Ground state of 21 particles with the Coulomb repulsion 1/r on a sphere under gravity

21 identical classical particles lie on the sphere ρ² + z² = 1, each with the energy U = 2(1 + z) (ρ is the distance from the z axis). Each of the 210 pairs adds v = 1/r, with r the straight-line distance. Enclose the lowest energy E₀ over all configurations.

Bounds are rounded outwards (lower ones down, upper ones up). Gaps come from the printed bounds, and shares of the gap are rounded so that they add up.

The tangent in r² at r = 1.45 gives v ≥ 1.0344 − 0.16401r² (rounded outwards). All points lie in a ball of squared radius 1, so Σ_pairs r² ≤ 441, while U ≥ 0, and E₀ ≥ 144.8.

The best of 600 numerical descents (point group C1), with its particles grouped by place on the meridian, and with distances and energies from the unrounded positions:
particles | ρ | z | azimuths φ (°) | nearest r | ΣU | Σv within
2 | 0.43 to 0.56 | 0.83 to 0.9 | 6 159 | 0.87 to 0.89 | 7.463 | 1.036
1 | 0.783 | 0.623 | 262 | 0.833 | 3.245 | 0
5 | 0.87 to 0.98 | 0.18 to 0.49 | 43 92 153 206 319 | 0.74 to 0.8 | 13.089 | 7.684
10 | 0.67 to 1 | −0.74 to −0.06 | 0 23 68 111 147 192 236 269 281 324 | 0.67 to 0.72 | 12.121 | 39.260
2 | 0.46 to 0.49 | −0.89 to −0.87 | 94 201 | 0.669 | 0.480 | 1.309
1 | 0.292 | −0.956 | 341 | 0.669 | 0.087 | 0
Pairs between rows add 121.120. The total, verified and rounded up, gives E₀ ≤ 206.894.

Let K(x, x′) = Σ_m K_m(s, s′) cos m(φ − φ′), s being the place on the meridian. If each K_m is a positive semidefinite form in a few functions of s, then Σ_ij K, with i = j included, is a sum of squares. Subtracting it and sharing the one-body terms among the pairs gives E₀ ≥ 210 min [v − 2K(x, x′) + W(x) + W(x′)] with W = [U − K(x, x)]/20. With functions adapted to the trial configuration above, a semidefinite program picks K at sampled positions, and the minimum is then bounded rigorously on small cells that cover all positions. Its dual, the relaxed optimum, is a pair distribution that no configuration need have. The table gives its (uncertified) particle count and mean z in zones cut midway between the rows above, omitting zones with under 0.01 and merging neighbours whose means nearly coincide. Gaps are relative to 21a|v′(a)| = 29.4, with a = 0.714 the median nearest distance.
functions for m = 0, 1, … | relaxed optimum | lower bound | gap | seconds
5 3 1 | 0.07 at 0.89, 7.36 at 0.54, 13.43 at −0.6, 0.09 at −0.88, 0.05 at −0.98 | 194.0 | 44% | 7.7
6 4 2 2 1 | 2.37 at 0.79, 1.26 at 0.69, 0.67 at 0.35, 15.63 at −0.36, 1.03 at −0.84, 0.04 at −0.98 | 201.54 | 18% | 7.7
8 6 5 4 3 2 1 | 1.88 at 0.85, 0.88 at 0.69, 5.25 at 0.3, 10.4 at −0.43, 1.85 at −0.88, 0.74 at −0.98 | 206.433 | 1.6% | 9.0
11 9 8 7 6 5 3 2 2 1 | 1.84 at 0.86, 1.38 at 0.64, 4.89 at 0.28, 10.02 at −0.4, 2.11 at −0.88, 0.76 at −0.97 | 206.692 | 0.69% | 10
13 12 11 10 9 8 7 6 5 4 3 2 1 | 1.83 at 0.86, 1.35 at 0.64, 4.65 at 0.3, 10.56 at −0.4, 1.58 at −0.87, 1.03 at −0.96 | 206.707 | 0.64% | 13

Of the best kernel's gap of 0.187 (with shares from unrounded values), 45% is the trial's Σ_ij K, led by m = 3 (12%), m = 1 (7%), m = 4 (6%) and m = 6 (6%). Passing from sampled positions to whole cells loses 21%, and the rest is pairs above the minimum.

The number n of particles with z > cos(13π/16) ≈ −0.831 is 18 in the trial and 18.64 in the best kernel's relaxed optimum. Adding up the table's zones by their means would give 18.39, but the cut runs through a zone. Once n is fixed, pairs with two, one or no particles there can have separate minima. For n = 18 a new kernel gives 153 × 0.984275 + 54 × 0.98425 + 3 × 0.984282 ≥ 206.696. One more kernel is made for n = 0 to 17 together and one for n = 19 to 21 together (24 s in all), and each n takes the best bound from any kernel, the earlier ones included:
n | E, at least
0 to 2 | 206.908
3 | 206.887
4 | 206.867
5 | 206.847
6 | 206.829
7 | 206.812
8 | 206.796
9 | 206.781
10 | 206.767
11 | 206.754
12 | 206.742
13 | 206.731
14 | 206.721
15 | 206.712
16 to 21 | 206.707
Bounds above 206.894 rule out all but n = 3 to 21 for a ground state. In all, 206.707 ≤ E₀ ≤ 206.894, a gap of 0.64% against the tangent's 211%.